Planar squeezing of a spin 50: bounds from sums of squares

How closely can a spin have both S_x = 49 and S_y = 0? The mean of (S_x − 49)² + S_y² is that of H + 2401. On the 101 states of S = 50, with [S_x, S_y] = iS_z,
H = S_x² + S_y² − 98 S_x.
Bound the lowest eigenvalue E.

Bounds are rounded outwards (lower ones down, upper ones up). Gaps come from the printed numbers, unless stated otherwise.

A coherent state along the unit vector n has ⟨S_x²⟩ = 2475 n_x² + 25, so ⟨H⟩ = 2475 n_x² + 2475 n_y² − 4900 n_x + 50. At n = (√0.9804, 0, 0.14), E ≤ −2375.2. At the unrounded minimum the curvatures of ⟨H⟩/S are 1.990 and 99.00, so harmonic fluctuations would lower its −2375.25 by (√99.00 − √1.990)²/4, to −2393.48 (uncertified). With m the projection on the unrounded best n, the states m = 49 and 48 lie 50.5 and 102 above m = 50, and |⟨50|H|48⟩| ≈ 34.5. Mixing m ≥ 48 gives E ≤ −2385.82, m ≥ 46 gives E ≤ −2389.35, m ≥ 42 gives E ≤ −2392.00 and m ≥ 34 gives E ≤ −2393.40.

Berezin–Lieb. H is an integral over coherent-state projectors, which resolve the identity, of a function found by S_x → 51 n_x and S_x² → 51·51.5 n_x² − 25.5. So E is at least that function's minimum on the sphere. The function is 2626.5 n_x² + 2626.5 n_y² − 4998 n_x − 51. Completing squares, E ≥ −51 − 2499²/2626.5 ≥ −2428.7.

Real squares. No multiple of the Casimir S_x² + S_y² + S_z² = 2550 is needed. Completing each square, E ≥ 0 − 49² ≥ −2401.0. Equality would need the sharp values S_x = 49 and S_y = 0, against ΔS_y ΔS_z ≥ |⟨S_x⟩|/2 = 24.5.

Complex squares are positive too, and bring in the commutators:
A = 1.01 S_x − 48.95, A†A = 1.0201 S_x² − 98.879 S_x + 2396.1025,
B = 0.01 S_z − 0.1 iS_y, B†B = 0.01 S_y² + 0.0001 S_z² − 0.001 S_x.
With 0.01 times the Casimir,
H + 25.5 = 1.01 S_x² + 1.01 S_y² + 0.01 S_z² − 98 S_x = A†A/1.01 + B†B/0.01 + r S_y² − 48.95²/1.01,
where r = 1.01 − 0.1²/0.01 ≈ 0.010 > 0. So E ≥ −25.5 − 48.95²/1.01 ≥ −2397.88.

Diagonalization gives E ≤ −2393.4726, which is about 18.2 below the best coherent state's −2375.25. Gaps are shares of that 18.2. The ground state's unrounded moments give ⟨A†A/1.01⟩ ≈ 3.0, ⟨B†B/0.01⟩ ≈ 1.3 and ⟨r S_y²⟩ ≈ 0.050. The best sums of squares of polynomials of degree d in the spin give these bounds, beside the (uncertified) moments of their dual solutions. Each row has its own certificate, which isn't printed, so d = 1 can beat the rounded squares above.
d | operators | E ≥ | gap | ⟨S_x²⟩ | ⟨S_y²⟩ | ⟨S_z²⟩ | ⟨S_x⟩ | time
1 | 4 | −2397.7900 | 24% | 2334.19 | 2.74 | 213.07 | 48.31 | 30 ms
2 | 9 | −2393.4992 | 0.15% | 2415.78 | 4.95 | 129.27 | 49.12 | 60 ms
3 | 16 | −2393.4732 | 0.0033% | 2417.06 | 4.97 | 127.98 | 49.14 | 0.2 s
exact | – | −2393.4727 | – | 2417.09 | 4.97 | 127.94 | 49.14 | –

For other spins, with the linear terms multiplied by S/50, the energy, that scale and each method's gap are below. The row S = 50 uses the figures above, and the others unrounded ones.
S | E ≤ | scale | Berezin–Lieb | real squares | d = 1 | d = 2
25/2 | −147.1 | 3.43 | 321% | 84% | 43% | 0.068%
25 | −595.5 | 8.09 | 239% | 58% | 30% | 0.10%
50 | −2393.4 | 18.2 | 194% | 41% | 24% | 0.15%
100 | −9591.3 | 39.1 | 169% | 32% | 21% | 0.71%